Nine bosons on Haldane's sphere at 2l = 7 with V₀ and V₂ repulsion

N = 9 bosons share the 8 orbitals of one Landau level on a sphere, a finite shell with l = 7/2. That is one flux quantum below the value 2l = (4/3) N − 4 of Jain's ν = 3/4 state. With n_m the number of pairs of angular momentum 2l − m (m even), and Haldane's pseudopotentials V_m as coefficients,
H = n₀ + 0.5 n₂.
Bound the ground-state energy E.

Bounds are rounded outwards (lower ones down, upper ones up), and the certificate's constant down. Gaps come from the printed numbers.

The 4 numbers n_m ≥ 0 sum to 36. Spread evenly over the pair states they give 20.50, the mean energy of all 11,440 states. The occupations 40000050 of the L_z orbitals give E ≤ 15.71. An unrestricted condensate (30 ms) gives E ≤ 16.99. The best vector in 468 occupation states (10 ms) gives E ≤ 13.81. Gaps to the best upper bound are given as shares of the 6.69 gained below that mean.

Minimizing ⟨H⟩ over mean n_m, under conditions that every state obeys, bounds E from below. The rank-k density multipole has the square G_k = 9 + 2 Σ R_k(m) n_m ≥ 0, where the 6j symbol in R_k(m) = 8(−1)^m{7/2 7/2 7−m; 7/2 7/2 k} makes it a polynomial in x = (7 − m)(8 − m)/31.5 − 1: R₁ = x, R₂ = (63 x² + 2 x − 21)/40.
With G₁ alone, the minimum 12.73 has n₀ ≈ 12.73 and n₄ ≈ 23.27, where R₁ ≈ 0.778, −0.619 and G₁ = 0. Dually, with rounded multipliers, every V_m ≥ 0.4431 + 0.7159 R₁, and Σ R_k n_m ≥ −4.5, so E ≥ 36·0.4431 − 4.5·0.7159 ≥ 12.73.
With G₁, …, G₄ alone, the minimum 13.37 has n₀ ≈ 9.84, n₂ ≈ 7.07 and n₄ = 210/11, where R₄ ≈ 0.071, 0.446, −0.437 and G₁ = G₄ = 0. Dually, again with rounded multipliers, every V_m ≥ 0.4717 + 0.6670 R₁ + 0.1346 R₄, so E ≥ 36·0.4717 − 4.5·0.8016 ≥ 13.37.
Each row gives the bound, and the multipole that its minimum violates most, both from unrounded n_m.
conditions | E ≥ | gap | worst multipole | time
G_k, k ≤ 1 | 12.73 | 16% | G₄ = −9.5 | <1 ms
G_k, k ≤ 2 | 12.73 | 16% | G₄ = −9.5 | <1 ms
G_k, k ≤ 3 | 12.73 | 16% | G₄ = −9.5 | <1 ms
G_k, k ≤ 4 | 13.37 | 6.6% | all ≥ 0 | <1 ms

A rounded certificate for the full linear program subtracts
0.333 G₁ + 0.067 G₄
from H, leaving the constant −3.6000 and pair energies ≥ 0.4708. So E ≥ 36·0.4708 − 3.6000 ≥ 13.34. The best trial state's excess of 0.47 over that sits, by unrounded values, in G₄ (73%), G₁ (17%), n₆ (4%) and n₀ (3%), with the other 3% in smaller terms. The unrounded certificate, which isn't printed, proves the stronger 13.37.

In all, 13.37 ≤ E ≤ 13.81, with the lower bound from the unrounded certificate.

The mean n_m at each optimum, and the structure factor from all the unrounded n_m (uncertified):
m | x | spread evenly | linear program | best trial
0 | 0.78 | 15.00 | 9.84 | 8.58
2 | −0.05 | 11.00 | 7.07 | 10.45
4 | −0.62 | 7.00 | 19.09 | 16.80
6 | −0.94 | 3.00 | 0 | 0.17
G_k/9 for k = 1, …, 7, linear program: 0, 1.40, 3.15, 0, 1.55, 3.38, 1.93.
Best trial: 0.03, 0.88, 2.85, 0.55, 1.82, 3.20, 1.86.

With the same H and other fluxes:
2l | E ≥ | E ≤
5 | 17.11 | 17.98
6 | 15.55 | 16.35
7 | 13.37 | 13.81
8 | 10.73 | 11.26
The cusp E(6) + E(8) − 2E(7) lies between −1.34 and 0.87, which leaves its sign open.